Shooting with a truncated series for a linear-plus-quadratic potential in three dimensions

(a) A particle in three dimensions has H = −∇² + V with V = r²/5 + r (ħ²/2m = 1). E₀ is its lowest energy with angular momentum ℓ = 2. Enclose E₀ with a few terms of a Taylor series.
(b) As in (a), with V = r²/5 + 2r.
(c) As in (a), with V = r²/5 + 9r.

(a) Writing ψ = r²Yf(r), with Y a spherical harmonic, makes f a radial function in 7 dimensions, with ∇²f = f″ + 6f′/r and weight r⁶.

Solve (H − E)Pφ = 0 by a series P = Σcₙrⁿ with c₀ = 1, and cut it off, leaving (H − E)Pφ = Rφ. If P > 0 and R ≥ 0, Barta's inequality gives E₀ ≥ E. If R ≤ 0 up to a first zero of P, then Pφ cut off there is a trial state, and E₀ ≤ E.

With E = 26/5 and φ = e^(−2r), n(n + 5)cₙ = (4n + 8)cₙ₋₁ − (46/5)cₙ₋₂ + cₙ₋₃ + (1/5)cₙ₋₄. So c₁ = 12/6 = 2 and c₂ = (32 − 46/5)/14 = 57/35. Stopping there,
  P = 57r²/35 + 2r + 1 > 0
  R = 57r⁴/175 + 71r³/35 − 2237r²/175 + 531r/35 = r(r − 2)²(57r/175 + 1213/420) + (133/300)r(r − 20/7)² ≥ 0
so E₀ ≥ 26/5 = 5.2.

With E = 7 and φ = e^(−2r), n(n + 5)cₙ = (4n + 8)cₙ₋₁ − 11cₙ₋₂ + cₙ₋₃ + (1/5)cₙ₋₄. So c₁ = 12/6 = 2, c₂ = (32 − 11)/14 = 3/2, c₃ = (30 − 22 + 1)/24 = 3/8 and c₄ = (9 − 33/2 + 2 + 1/5)/36 = −53/360. Stopping there,
  P(7) = 1 + 14 + 147/2 + 1029/8 − 127253/360 < 0
  −R = 53r⁶/1800 + 13r⁵/180 − 413r⁴/180 + 457r³/72 = r³(r − 4)²(53r/1800 + 10333/52200) + (637/5800)r³(r − 113/21)² ≥ 0 up to r = 7
so E₀ ≤ 7.

So 5.20 ≤ E₀ ≤ 7.00, a gap of 32% of the height above the bottom of the well. Numerically (uncertified) E₀ ≈ 5.588. On the same scale the lower bound misses it by 6.9%, and the upper by 25%.

(b) With E = 7 and φ = e^(−2r), n(n + 5)cₙ = (4n + 8)cₙ₋₁ − 11cₙ₋₂ + 2cₙ₋₃ + (1/5)cₙ₋₄. So c₁ = 12/6 = 2 and c₂ = (32 − 11)/14 = 3/2. Stopping there,
  P = 3r²/2 + 2r + 1 > 0
  R = 3r⁴/10 + 17r³/5 − 123r²/10 + 10r = r(r − 3/2)²(3r/10 + 5839/1360) + (9/1360)r(r − 43/6)² ≥ 0
so E₀ ≥ 7.

With E = 17/2 and φ = e^(−2r), n(n + 5)cₙ = (4n + 8)cₙ₋₁ − (25/2)cₙ₋₂ + 2cₙ₋₃ + (1/5)cₙ₋₄. So c₁ = 12/6 = 2, c₂ = (32 − 25/2)/14 = 39/28, c₃ = (195/7 − 25 + 2)/24 = 17/84 and c₄ = (34/7 − 975/56 + 4 + 1/5)/36 = −2339/10080. Stopping there,
  P(4) = 1 + 8 + 156/7 + 272/21 − 18712/315 < 0
  −R = 2339r⁶/50400 + 61r⁵/144 − 72251r⁴/20160 + 368r³/63 = (2339/50400)r⁴(r − 3)² + (4423/6300)r³(r − 14/5)² + r³(13273/39375 − 35281r/504000) ≥ 0 up to r = 4
so E₀ ≤ 17/2 = 8.5.

So 7.00 ≤ E₀ ≤ 8.50, a gap of 19% of the height above the bottom of the well. Numerically (uncertified) E₀ ≈ 7.705. On the same scale the lower bound misses it by 9.1%, and the upper by 10%.

(c) With E = 17 and φ = e^(−3r), n(n + 5)cₙ = (6n + 12)cₙ₋₁ − 26cₙ₋₂ + 9cₙ₋₃ + (1/5)cₙ₋₄. So c₁ = 18/6 = 3 and c₂ = (72 − 26)/14 = 23/7. Stopping there,
  P = 23r²/7 + 3r + 1 > 0
  R = 23r⁴/35 + 1056r³/35 − 2038r²/35 + 207r/7 = r(r − 1)²(23r/35 + 207/7) + 67r³/35 + 9r²/35 ≥ 0
so E₀ ≥ 17.

With E = 20 and φ = e^(−3r), n(n + 5)cₙ = (6n + 12)cₙ₋₁ − 29cₙ₋₂ + 9cₙ₋₃ + (1/5)cₙ₋₄. So c₁ = 18/6 = 3, c₂ = (72 − 29)/14 = 43/14, c₃ = (645/7 − 87 + 9)/24 = 33/56 and c₄ = (297/14 − 1247/14 + 27 + 1/5)/36 = −1423/1260. Stopping there,
  P(3) = 1 + 9 + 387/14 + 891/56 − 12807/140 < 0
  −R = 1423r⁶/6300 + 2813r⁵/280 − 13921r⁴/360 + 6095r³/168 = (1423/6300)r⁴(r − 2)² + (137969/12600)r³(r − 9/5)² + r³(21053/26250 − 1379r/9000) ≥ 0 up to r = 3
so E₀ ≤ 20.

So 17.0 ≤ E₀ ≤ 20.0, a gap of 16% of the height above the bottom of the well. Numerically (uncertified) E₀ ≈ 18.77. On the same scale the lower bound misses it by 9.4%, and the upper by 6.6%.